A lower bound from overlapping impurity models for a 14-site piece of the square lattice in the Hubbard model

The sites, with one orbital each, lie on a square grid:

 1   2   3
 4   5   6   7
         8   9  10  11
            12  13  14

The 18 nearest-neighbour bonds are 1–2–3, 4–5–6–7, 8–9–10–11, 12–13–14, 1–4, 2–5, 3–6, 6–8, 7–9, 9–12, 10–13 and 11–14. The Hamiltonian is H = −t Σ hᵢⱼ + U Σ nᵢ↑nᵢ↓, where hᵢⱼ = Σσ (c†ᵢσ cⱼσ + h.c.) hops along a bond. Here t = 1 and U = 2, so energies are in units of t.

We bound E₀, the lowest energy of this finite lattice model with 14 electrons, by writing H as small impurity models plus free electrons.

Bounds are rounded outwards (lower ones down, upper ones up). Gaps and their percentages come from the printed numbers.

The one-electron levels are ±2.758, ±2.414, ±1.732, ±1, ±0.628, ±0.414 and 0 (twice), so 14 free electrons leave an open shell, with two in the two orbitals at 0. The best determinant found, with Sᶻ = 1, gives −11.603 and a matrix-product state of bond dimension 320 gives E₀ ≤ −12.315. The difference, 0.712, serves as the correlation energy.

Let P be the spin-summed density matrix of free electrons at a temperature τ. For τ = 0.5, the best of seven tried for single sites, the chemical potential is 0.00 and the occupations, each rounded from its full value, are 1.99, 1.98, 1.94, 1.76, 1.56, 1.39, 1.00 (×2), 0.61, 0.44, 0.24, 0.06, 0.02 and 0.01. In P, site i is tied to just one other orbital, its bath fᵢ ∝ Σ Pᵢⱼcⱼ over j ≠ i. Since 2n↑n↓ = (n − 1)² + (n − 1), we take from H, for each site, the two-orbital piece (nᵢ − 1)² − vΣσ(c†ᵢσfᵢσ + h.c.), with fᵢ normalized. What remains has no interaction, and the lowest energies of all the parts add up to a lower bound, although the fᵢ overlap. A piece's lowest energy is 0.5 − √(0.25 + 4v²). Below, fᵢ is row i of 100P, rounded and without its smallest entries, for the first of the equivalent sites; v is tuned; and the slack is the piece's mean in the symmetry-averaged trial state less its bound.

sites | fᵢ ∝ | v | energy ≥ | slack
1, 14 | 52c₄ + 47c₂ − 17c₆ + 6c₉ | 0.32 | −0.3122 | 0.119
2, 13 | 52c₃ + 47c₁ + 32c₅ − 9c₇ − 9c₈ + 3c₁₀ + 3c₁₂ | 0.42 | −0.4776 | 0.093
3, 12 | 52c₂ + 43c₆ − 23c₄ − 10c₉ + 3c₁₃ | 0.4 | −0.4434 | 0.067
4, 11 | 52c₁ + 49c₅ − 23c₃ | 0.46 | −0.5471 | 0.067
5, 10 | 49c₄ + 40c₆ + 32c₂ − 9c₉ + 3c₁₃ | 0.3 | −0.2811 | 0.135
6, 9 | 43c₃ + 43c₇ + 43c₈ + 40c₅ − 17c₁ − 10c₁₂ − 9c₁₀ + 6c₁₄ | 0.61 | −0.8185 | 0.090
7, 8 | 43c₆ + 43c₉ − 9c₂ − 9c₁₃ | 0.21 | −0.1530 | 0.133

The 14 pieces add up to at least −6.0658. H's one-body matrix less theirs has eigenvalues e = ±1.6789, ±1.3858, ±0.7990, ±0.1267, ±0.0029, ±0.0002 and 0 (twice), and the remainder is Σ e(n − 1) over those orbitals. With 14 electrons Σ e(n − 1) is at least −7.988, so E₀ ≥ −7.988 − 6.0658 = −14.0538. The 14 pieces' slacks add up to 1.408, which is 81% of the 1.7388 between this and the upper bound.

With P unrounded, τ sets how far the baths reach. A piece can also be a bond with its baths (orthogonalized to it and each other), any one-body terms and tuned shares of U. Each bound is found and verified in about 0.2 s for sites and 0.7 s for bonds, and gaps are shares of the correlation energy.

τ | neighbours' share of Σ Pᵢⱼ², i ≠ j | E₀ ≥ from 14 sites | gap | E₀ ≥ from 18 bonds | gap
0.1 | 83% | −14.561 | 315% | −13.520 | 169%
0.2 | 85% | −14.324 | 282% | −13.382 | 150%
0.3 | 88% | −14.121 | 254% | −13.245 | 131%
0.5 | 94% | −14.049 | 244% | −13.124 | 114%
0.7 | 97% | −14.234 | 270% | −13.083 | 108%
1 | 99% | −14.528 | 311% | −13.097 | 110%
2 | 99.9% | −14.864 | 358% | −13.209 | 126%

At τ = 0.7, the 32 connected triples with their baths (up to six orbitals, 40 s) give E₀ ≥ −12.679, a gap of 51%. Without baths, the bounds and gaps are −17.893 (783%) for sites, −16.497 (587%) for bonds, −15.225 (409%) for triples and −13.961 (231%) for connected sets of four. At best, −12.679 ≤ E₀ ≤ −12.315. At other U, the best of those temperatures give:

U | best determinant | E₀ ≤ | τ | E₀ ≥ from sites | gap | τ | E₀ ≥ from bonds | gap
0.5 | −16.250 | −16.307 | 0.1 | −16.680 | 654% | 0.1 | −16.506 | 349%
1 | −14.625 | −14.848 | 0.3 | −15.679 | 373% | 0.5 | −15.288 | 197%
4 | −7.685 | −8.728 | 1 | −11.553 | 271% | 1 | −9.785 | 101%
8 | −4.306 | −5.244 | 2 | −7.931 | 286% | 2 | −6.098 | 91%